Effective mass along ∇z from the ground state's density, in a rhombohedral lattice with space group R3m

In the infinite continuum, H = −∇² + (∇²√ρ)/√ρ has ground state √ρ, where

ρ = 1 − 0.25 C₁ − 0.25 C₂
C₁ = sin 3z
C₂ = cos(x + z) + cos(y − z) + cos(x − y − z)

The coordinates are the phases of the reciprocal basis vectors, in which ∇² = ∂x² + ∂x∂y + ∂y² + 0.1∂z². For small k along ∇z the lowest band is φ|k|². Bound φ = m/m*, which is also a mean-field condensate's superfluid fraction at this density.

Bounds are rounded outwards (lower ones down, upper ones up). Percentages come from the printed numbers.

For periodic u, the state √ρ exp(iκ(z + u)) has energy κ²J, where J = ⟨ρ|∇(z + u)|²⟩ is a mean over the cell. The best u is exact to order κ², so φ = min J/0.1. Subdividing the cell proves 0.07 ≤ ρ ≤ 1.93, so φ ≥ 0.07. By Cauchy–Schwarz, any conserved current also gives a lower bound. A uniform one gives φ ≥ 1/⟨1/ρ⟩ ≥ 0.81, and straight streamlines (Leggett) the mean of each line's harmonic mean, φ ≥ 0.83. At fixed z, ρ averages to 1 − 0.25 sin 3z, so the best u(z) gives the harmonic mean of that, φ ≤ 0.969.

Any u has a residual r = ∇·ρ∇(z + u), and correcting it would lower J by exactly ⟨r (−∇·ρ∇)⁻¹ r⟩. Replacing ρ there by its extremes puts the minimum between J − R/0.07 and J − R/1.93, where R = ⟨r (−∇²)⁻¹ r⟩. These seven waves are needed, with −∇²f = tf:

wave | t | mean square
f₁ = cos 3z | 0.9 | 1/2
f₂ = sin(x + z) − sin(y − z) − sin(x − y − z) | 1.1 | 3/2
f₃ = cos(x − 2z) + cos(y + 2z) + cos(x − y + 2z) | 1.4 | 3/2
f₄ = sin(x − 2z) − sin(y + 2z) − sin(x − y + 2z) | 1.4 | 3/2
f₅ = cos(x + 4z) + cos(y − 4z) + cos(x − y − 4z) | 2.6 | 3/2
f₆ = sin 6z | 3.6 | 1/2
f₇ = sin(2x + 2z) − sin(2y − 2z) − sin(2x − 2y − 2z) | 4.4 | 3/2

∇z·∇C₁ = 0.3 f₁ and ∇z·∇C₂ = −0.1 f₂. So u = 0 has r = −0.075 f₁ + 0.025 f₂ and R = 0.075²×(1/2)/0.9 + 0.025²×(3/2)/1.1 ≈ 0.003977, giving 0.431 ≤ φ ≤ 0.980, which gains nothing from below. Next vary u in f₁ and f₂.

−∇·(C₁∇f₁) = (9/10) f₆
−∇·(C₂∇f₁) = (3/10) f₃ + (3/5) f₅
−∇·(C₁∇f₂) = (2/5) f₃ − (7/10) f₅
−∇·(C₂∇f₂) = −(7/10) f₄ + (11/10) f₇

With coefficients c₁ and c₂, J = 0.1 + 0.075 c₁ − 0.075 c₂ + 0.45 c₁² + 1.65 c₂². Near its minimum, u = −0.083 f₁ + 0.023 f₂ has J ≈ 0.09602 and
r = −0.0003 f₁ − 0.0003 f₂ − 0.003925 f₃ − 0.004025 f₄ − 0.016475 f₅ − 0.018675 f₆ + 0.006325 f₇.
Then R ≈ 0.000253 (its largest parts being 62% from f₅, 19% from f₆ and 6.9% from f₄), so 0.924 ≤ φ ≤ 0.959. The best u has the symmetry of ∇z·∇ρ, and all such waves up to a cutoff give:

symmetrized waves in u | J/0.1 ≤ | φ ≥ | φ ≤ | width/(1 − φ) | time
4 with t ≤ 1.1 | 0.961 | 0.924 | 0.959 | 81% | 3 ms
11 with t ≤ 3.5 | 0.959 | 0.945 | 0.958 | 30% | 0.9 ms
27 with t ≤ 6.6 | 0.95704 | 0.95604 | 0.95700 | 2.2% | 1 ms
62 with t ≤ 12.9 | 0.95693 | 0.95677 | 0.95692 | 0.35% | 2 ms
138 with t ≤ 23.4 | 0.956906 | 0.956889 | 0.956905 | 0.037% | 3 ms
307 with t ≤ 41.9 | 0.9569028 | 0.9569016 | 0.9569028 | 0.0028% | 14 ms

So 1.0450382 ≤ m*/m ≤ 1.0450396. Second order in ρ − 1 gives 1 − 0.003977/0.1, which is provably too high, by about 7.7% of 1 − φ. Along ∇x, φ lies in [0.9533, 0.9535], so that direction is heavier.

Changing the modulation gives:

ρ | second order | certified φ
1 − 0.125 C₁ − 0.125 C₂ | 0.9901 | [0.9898, 0.9899]
1 − 0.25 C₂ | 0.9915 | [0.9911, 0.9912]
1 − 0.25 C₁ | 0.9688 | [0.9682, 0.9683]